Envelope bounds from Coulomb and oscillator tangents

(a) A particle in three dimensions has H = −∇² + V with V = 8r² + ln(r² + 2)/2 − 8/√(r² + 4) (ħ²/2m = 1). E(n, ℓ) is the level with n radial nodes and angular momentum ℓ. Enclose E(1, 0), E(1, 2) and E(2, 1).
(b) As in (a), with V = 8r² + ln(r² + 2) − 8/√(r² + 4).
(c) As in (a), with V = 8r² + 8 ln(r² + 2) − 8/√(r² + 4).

Bounds are rounded outwards (lower ones down, upper ones up). Percentage gaps come from the rounded numbers as printed.

(a) Here V′ = 16r + r/(r² + 2) + 8r/(r² + 4)^(3/2), and
  (r²V′)′ = 96r²/(r² + 4)^(5/2) + 48r² + r²(r² + 6)/(r² + 2)² ≥ 0
  (V′/r)′ = −24r/(r² + 4)^(5/2) − 2r/(r² + 2)² ≤ 0
So V is convex in −1/r and concave in r². It lies above each tangent A − Z/r, with levels A − Z²/(2n + 2ℓ + 2)², and below each tangent B + ω²r², with levels B + ω(4n + 2ℓ + 3).

E(1, 0). The best Coulomb contact solves r³V′ = 8, near r = 0.826. At r = 3/4, Z = r²V′ = 567/82 + 216√73/5329 and A = V + rV′ = 1125/82 − 2048√73/5329 + ln(41/16)/2, so E ≥ 1125/82 − 2048√73/5329 + ln(41/16)/2 − (567/328 + 54√73/5329)² > 7.6. For the oscillator r³V′ = 49/2 near 1.10. At r = 1, ω² = V′/(2r) = 49/6 + 4√5/25 and B = V − rV′/2 = −1/6 − 44√5/25 + (1/2) ln 3, so E ≤ −1/6 − 44√5/25 + (1/2) ln 3 + 7√(49/6 + 4√5/25) < 16.9.

E(1, 2). The best Coulomb contact solves r³V′ = 32, near r = 1.17. At r = 6/5, Z = r²V′ = 151308/5375 + 54√34/289 and A = V + rV′ = 37602/1075 − 125√34/289 + ln(86/25)/2, so E ≥ 37602/1075 − 125√34/289 + ln(86/25)/2 − (37827/10750 + 27√34/1156)² > 19.7. For the oscillator r³V′ = 121/2 near 1.38. At r = 4/3, ω² = V′/(2r) = 553/68 + 27√13/338 and B = V − rV′/2 = −4/17 − 180√13/169 + ln(34/9)/2, so E ≤ −4/17 − 180√13/169 + ln(34/9)/2 + 11√(553/68 + 27√13/338) < 28.6.

E(2, 1). The best Coulomb contact solves r³V′ = 32, near r = 1.17. At r = 5/4, Z = r²V′ = 3625/114 + 1000√89/7921 and A = V + rV′ = 4325/114 − 2048√89/7921 + ln(57/16)/2, so E ≥ 4325/114 − 2048√89/7921 + ln(57/16)/2 − (3625/912 + 125√89/7921)² > 19.1. For the oscillator r³V′ = 169/2 near 1.50. At r = 3/2, ω² = V′/(2r) = 17794/2125 and B = V − rV′/2 = ln(17/4)/2 − 17173/4250, so E ≤ ln(17/4)/2 − 17173/4250 + 13√(17794/2125) < 34.4.

The bounds, and their gap as a share of the state's kinetic energy, are
level | lower | upper | numerical (uncertified) | kinetic energy (uncertified) | gap
E(1, 0) | 7.6 | 16.9 | 16.83 | 10.2 | 91%
E(1, 2) | 19.7 | 28.6 | 28.43 | 15.9 | 56%
E(2, 1) | 19.1 | 34.4 | 34.18 | 18.7 | 82%

(b) Here V′ = 16r + 2r/(r² + 2) + 8r/(r² + 4)^(3/2), and
  (r²V′)′ = 96r²/(r² + 4)^(5/2) + 48r² + 2r²(r² + 6)/(r² + 2)² ≥ 0
  (V′/r)′ = −24r/(r² + 4)^(5/2) − 4r/(r² + 2)² ≤ 0
So V is convex in −1/r and concave in r².

E(1, 0). The best Coulomb contact solves r³V′ = 8, near r = 0.822. At r = 3/4, Z = r²V′ = 1161/164 + 216√73/5329 and A = V + rV′ = 1143/82 − 2048√73/5329 + ln(41/16), so E ≥ 1143/82 − 2048√73/5329 + ln(41/16) − (1161/656 + 54√73/5329)² > 8.1. For the oscillator r³V′ = 49/2 near 1.09. At r = 1, ω² = V′/(2r) = 25/3 + 4√5/25 and B = V − rV′/2 = −1/3 − 44√5/25 + ln 3, so E ≤ −1/3 − 44√5/25 + ln 3 + 7√(25/3 + 4√5/25) < 17.5.

E(1, 2). The best Coulomb contact solves r³V′ = 32, near r = 1.17. At r = 6/5, Z = r²V′ = 154008/5375 + 54√34/289 and A = V + rV′ = 38052/1075 − 125√34/289 + ln(86/25), so E ≥ 38052/1075 − 125√34/289 + ln(86/25) − (19251/5375 + 27√34/1156)² > 20.2. For the oscillator r³V′ = 121/2 near 1.37. At r = 4/3, ω² = V′/(2r) = 281/34 + 27√13/338 and B = V − rV′/2 = −8/17 − 180√13/169 + ln(34/9), so E ≤ −8/17 − 180√13/169 + ln(34/9) + 11√(281/34 + 27√13/338) < 29.2.

E(2, 1). The best Coulomb contact solves r³V′ = 32, near r = 1.17. At r = 5/4, Z = r²V′ = 7375/228 + 1000√89/7921 and A = V + rV′ = 4375/114 − 2048√89/7921 + ln(57/16), so E ≥ 4375/114 − 2048√89/7921 + ln(57/16) − (7375/1824 + 125√89/7921)² > 19.6. For the oscillator r³V′ = 169/2 near 1.49. At r = 3/2, ω² = V′/(2r) = 18044/2125 and B = V − rV′/2 = ln(17/4) − 9149/2125, so E ≤ ln(17/4) − 9149/2125 + 13√(18044/2125) < 35.1.

The bounds, and their gap as a share of the state's kinetic energy, are
level | lower | upper | numerical (uncertified) | kinetic energy (uncertified) | gap
E(1, 0) | 8.1 | 17.5 | 17.39 | 10.2 | 92%
E(1, 2) | 20.2 | 29.2 | 29.08 | 16.0 | 56%
E(2, 1) | 19.6 | 35.1 | 34.87 | 18.9 | 82%

(c) Here V′ = 16r + 16r/(r² + 2) + 8r/(r² + 4)^(3/2), and
  (r²V′)′ = 96r²/(r² + 4)^(5/2) + 48r² + 16r²(r² + 6)/(r² + 2)² ≥ 0
  (V′/r)′ = −24r/(r² + 4)^(5/2) − 32r/(r² + 2)² ≤ 0
So V is convex in −1/r and concave in r².

E(1, 0). The best Coulomb contact solves r³V′ = 8, near r = 0.768. At r = 3/4, Z = r²V′ = 1539/164 + 216√73/5329 and A = V + rV′ = 1395/82 − 2048√73/5329 + 8 ln(41/16), so E ≥ 1395/82 − 2048√73/5329 + 8 ln(41/16) − (1539/656 + 54√73/5329)² > 15.3. For the oscillator r³V′ = 49/2 near 1.03. At r = 1, ω² = V′/(2r) = 32/3 + 4√5/25 and B = V − rV′/2 = −8/3 − 44√5/25 + 8 ln 3, so E ≤ −8/3 − 44√5/25 + 8 ln 3 + 7√(32/3 + 4√5/25) < 25.5.

E(1, 2). The best Coulomb contact solves r³V′ = 32, near r = 1.10. At r = 7/6, Z = r²V′ = 107702/3267 + 2744√193/37249 and A = V + rV′ = 14210/363 − 6912√193/37249 + 8 ln(121/36), so E ≥ 14210/363 − 6912√193/37249 + 8 ln(121/36) − (53851/13068 + 343√193/37249)² > 28.2. For the oscillator r³V′ = 121/2 near 1.30. At r = 4/3, ω² = V′/(2r) = 172/17 + 27√13/338 and B = V − rV′/2 = −64/17 − 180√13/169 + 8 ln(34/9), so E ≤ −64/17 − 180√13/169 + 8 ln(34/9) + 11√(172/17 + 27√13/338) < 38.6.

E(2, 1). The best Coulomb contact solves r³V′ = 32, near r = 1.10. At r = 7/6, Z = r²V′ = 107702/3267 + 2744√193/37249 and A = V + rV′ = 14210/363 − 6912√193/37249 + 8 ln(121/36), so E ≥ 14210/363 − 6912√193/37249 + 8 ln(121/36) − (53851/13068 + 343√193/37249)² > 28.2. For the oscillator r³V′ = 169/2 near 1.42. At r = 3/2, ω² = V′/(2r) = 21544/2125 and B = V − rV′/2 = 8 ln(17/4) − 17024/2125, so E ≤ 8 ln(17/4) − 17024/2125 + 13√(21544/2125) < 45.0.

The bounds, and their gap as a share of the state's kinetic energy, are
level | lower | upper | numerical (uncertified) | kinetic energy (uncertified) | gap
E(1, 0) | 15.3 | 25.5 | 25.14 | 11.4 | 89%
E(1, 2) | 28.2 | 38.6 | 38.10 | 17.5 | 59%
E(2, 1) | 28.2 | 45.0 | 44.34 | 20.5 | 82%